Choosing moments to bound the energy of an open chain of 5 sites in the attractive Hubbard model

The five sites have one orbital each, and the four bonds are 1–2–3–4–5. The Hamiltonian is H = −t Σ hᵢⱼ + U Σ nᵢ↑nᵢ↓, where hᵢⱼ = Σσ (c†ᵢσ cⱼσ + h.c.) hops along a bond. Here t = 1 and U = −4, so energies are in units of t.

E₀ is the lowest energy of this finite lattice model with three electrons. Which of nine families of constraints raise a lower bound on it most cheaply?

Bounds are rounded outwards (lower ones down, upper ones up). Unless stated otherwise, gaps and percentages come from the printed numbers.

The one-electron levels are ±1.732, ±1 and 0, so three free electrons leave an open shell, with one in the orbital at −1, at a total of −4.46. With the interaction, the best determinant found gives E₀ ≤ −6.4546, and a numerical eigenvector of spin 1/2 over 50 determinants gives E₀ ≤ −6.9716. Their difference, 0.5170, serves as the correlation energy.

A ground state chosen with total Sᶻ = ½ makes the matrix ⟨A†B⟩ positive semidefinite for A, B in any list of operators, and has ⟨A†(Σnᵢ − 3)⟩ = ⟨A†(Sᶻ − ½)⟩ = 0, so the least ⟨H⟩ under these conditions is a lower bound. The first list has 1, cᵢσ, nᵢ, nᵢ↑nᵢ↓, cᵢ↑cᵢ↓, the spins Sᵢ and their adjoints. Operators that lead to an impossible sector are set to annihilate the state. Averaging over the symmetry (1↔5, 2↔4) leaves 81 unknown moments, and the bound is −8.4642, which up to rounding is the free value plus U for one pair. No state has the optimal moments found. They make site 3 empty, single and double with probabilities p₀ = 0.6665, p₁ = 0.0003 and p₂ = 0.3332, for which Cauchy–Schwarz limits √(⟨h₂₃⟩² + ⟨h₃₄⟩²) to √(8p₁)(√p₀ + √p₂) = 0.07, yet they have √(1.155² + 1.155²) = 1.63.

At site 2 the equations of motion are
  [c₂↑, H] = −c₁↑ − c₃↑ − 4n₂↓c₂↑,
  [n₂↓c₂↑, H] = −4n₂↓c₂↑ − (n₂↓c₁↑ − S⁻₂c₁↓ + c†₁↓c₂↑c₂↓) − (n₂↓c₃↑ − S⁻₂c₃↓ + c†₃↓c₂↑c₂↓).
They suggest some of these nine candidates, each taken together with adjoints, spin-rotated images and i ↔ j:
- Hubbard operators: nᵢ↓cᵢ↑ on the 5 sites
- bond hops: c†ᵢσ cⱼσ′ on the 4 bonds
- charge-dressed electrons: nᵢcⱼ↑ on the 4 bonds
- pair-dressed holes: c†ⱼ↓cᵢ↑cᵢ↓ on the 4 bonds
- exchange operators: Sᵢ·Sⱼ on the 4 bonds
- spin-dressed Hubbard operators: Sᶻᵢ(nⱼ↓ − ½)cⱼ↑ + S⁻ᵢ(nⱼ↑ − ½)cⱼ↓ on the 4 bonds
- distant pair dressings: c†ₖ↓cᵢ↑cᵢ↓ on the 3 pairs i, k two bonds apart
- three-site operators: the spin-½ parts of c†cc, one factor per site, on the 3 connected triples
- two-site density matrices: ρ ⪰ 0 on the 4 bonds

Each round tries every candidate left. The table gives the share of the remaining gap that it closes, and in brackets the moments that it adds. Of those that close at least 2% and a third of the round's largest share, the best per added moment is kept. A row ends when its family is kept. We stop after six rounds. Figures for sets whose bounds aren't printed use unrounded values.

candidate | round 1 | round 2 | round 3 | round 4 | round 5 | round 6
Hubbard operators | 71% (32) | 63% (20)
bond hops | 81% (91) | 72% (83) | 35% (83) | 6% (73) | 0.3% (70) | 7% (64)
charge-dressed electrons | 0% (62) | 10% (50) | 59% (74)
pair-dressed holes | 0% (55) | 34% (47) | 50% (71) | 52% (96)
exchange operators | 0% (22) | 0% (22) | 0% (22) | 0% (22) | 0% (22) | 0% (22)
spin-dressed Hubbard operators | 7% (74) | 20% (62) | 22% (78) | 15% (123) | 16% (156) | 21% (176)
distant pair dressings | 0% (37) | 7% (37) | 14% (49) | 18% (75) | 44% (76)
three-site operators | 4% (171) | 8% (171) | 18% (217) | 54% (289) | 70% (295) | 71% (317)
two-site density matrices | 72% (12)

round | added | moments | largest block | seconds for the kept set | E₀ ≥ | gap/correlation energy
1 | two-site density matrices | 93 | 8 | 0.09 | −7.3951 | 82%
2 | Hubbard operators | 113 | 8 | 0.1 | −7.1288 | 30%
3 | charge-dressed electrons | 187 | 10 | 0.1 | −7.0366 | 13%
4 | pair-dressed holes | 283 | 14 | 0.2 | −7.0029 | 6.1%
5 | distant pair dressings | 359 | 17 | 0.3 | −6.9892 | 3.4%
6 | three-site operators | 676 | 26 | 0.8 | −6.9767 | 0.99%

The pair-dressed holes work together with the two-site density matrices: they raise the bound by under 0.001 in round 1, but by 0.142 in round 2. Once the Hubbard operators are in, the gain from bond hops falls from 0.306 to 0.055. Leaving one family out of the final set multiplies its gap by 1.97 (two-site density matrices), 42 (Hubbard operators), 5.1 (charge-dressed electrons), 4.2 (pair-dressed holes), 1.87 (distant pair dressings) and 3.5 (three-site operators).

Here are some uncertified moments of the optima found, beside the symmetry-averaged trial state's.

moment | round 1 | round 2 | round 6 | trial state
⟨n₁⟩ | 0.344 | 0.374 | 0.299 | 0.294
⟨n₂⟩ | 0.781 | 0.765 | 0.822 | 0.827
⟨n₃⟩ | 0.750 | 0.721 | 0.759 | 0.758
⟨n₁↑n₁↓⟩ | 0.056 | 0.089 | 0.055 | 0.053
⟨n₂↑n₂↓⟩ | 0.234 | 0.216 | 0.234 | 0.235
⟨n₃↑n₃↓⟩ | 0.250 | 0.214 | 0.221 | 0.220
⟨h₁₂⟩ | 0.897 | 0.870 | 0.826 | 0.828
⟨h₂₃⟩ | 1.139 | 1.049 | 1.069 | 1.070

The mean occupations per one-electron orbital, each rounded on its own, are:

level | round 1 | round 2 | round 6 | trial state
−1.732 | 1.748 | 1.738 | 1.777 | 1.780
−1.000 | 1.119 | 0.970 | 0.944 | 0.946
0.000 | 0.076 | 0.181 | 0.110 | 0.105
1.000 | 0.031 | 0.065 | 0.083 | 0.083
1.732 | 0.026 | 0.046 | 0.086 | 0.086

With the multipliers checked in interval arithmetic, the families kept give −6.9767 ≤ E₀ ≤ −6.9716. For other values of U, here is the bracket with the first list and Hubbard operators, and the share of it that one more family closes.

U | −8 | −2 | 1 | 2 | 4 | 8 | 16
E₀ ≤ | −10.455 | −5.524 | −4.101 | −3.832 | −3.491 | −3.179 | −2.971
E₀ ≥ | −11.153 | −5.712 | −4.137 | −3.946 | −3.789 | −3.711 | −3.665
bond hops | 42% | 58% | 58% | 57% | 57% | 56% | 56%
charge-dressed electrons | 62% | 76% | 73% | 69% | 68% | 65% | 63%
pair-dressed holes | 50% | 46% | 41% | 40% | 28% | 13% | 6%
exchange operators | 0% | 0% | 0% | 0% | 0% | 0% | 0%
spin-dressed Hubbard operators | 36% | 37% | 30% | 38% | 51% | 59% | 64%
distant pair dressings | 15% | 19% | 12% | 12% | 7% | 3% | 1%
three-site operators | 9% | 26% | 41% | 34% | 28% | 24% | 19%
two-site density matrices | 72% | 61% | 43% | 40% | 37% | 37% | 35%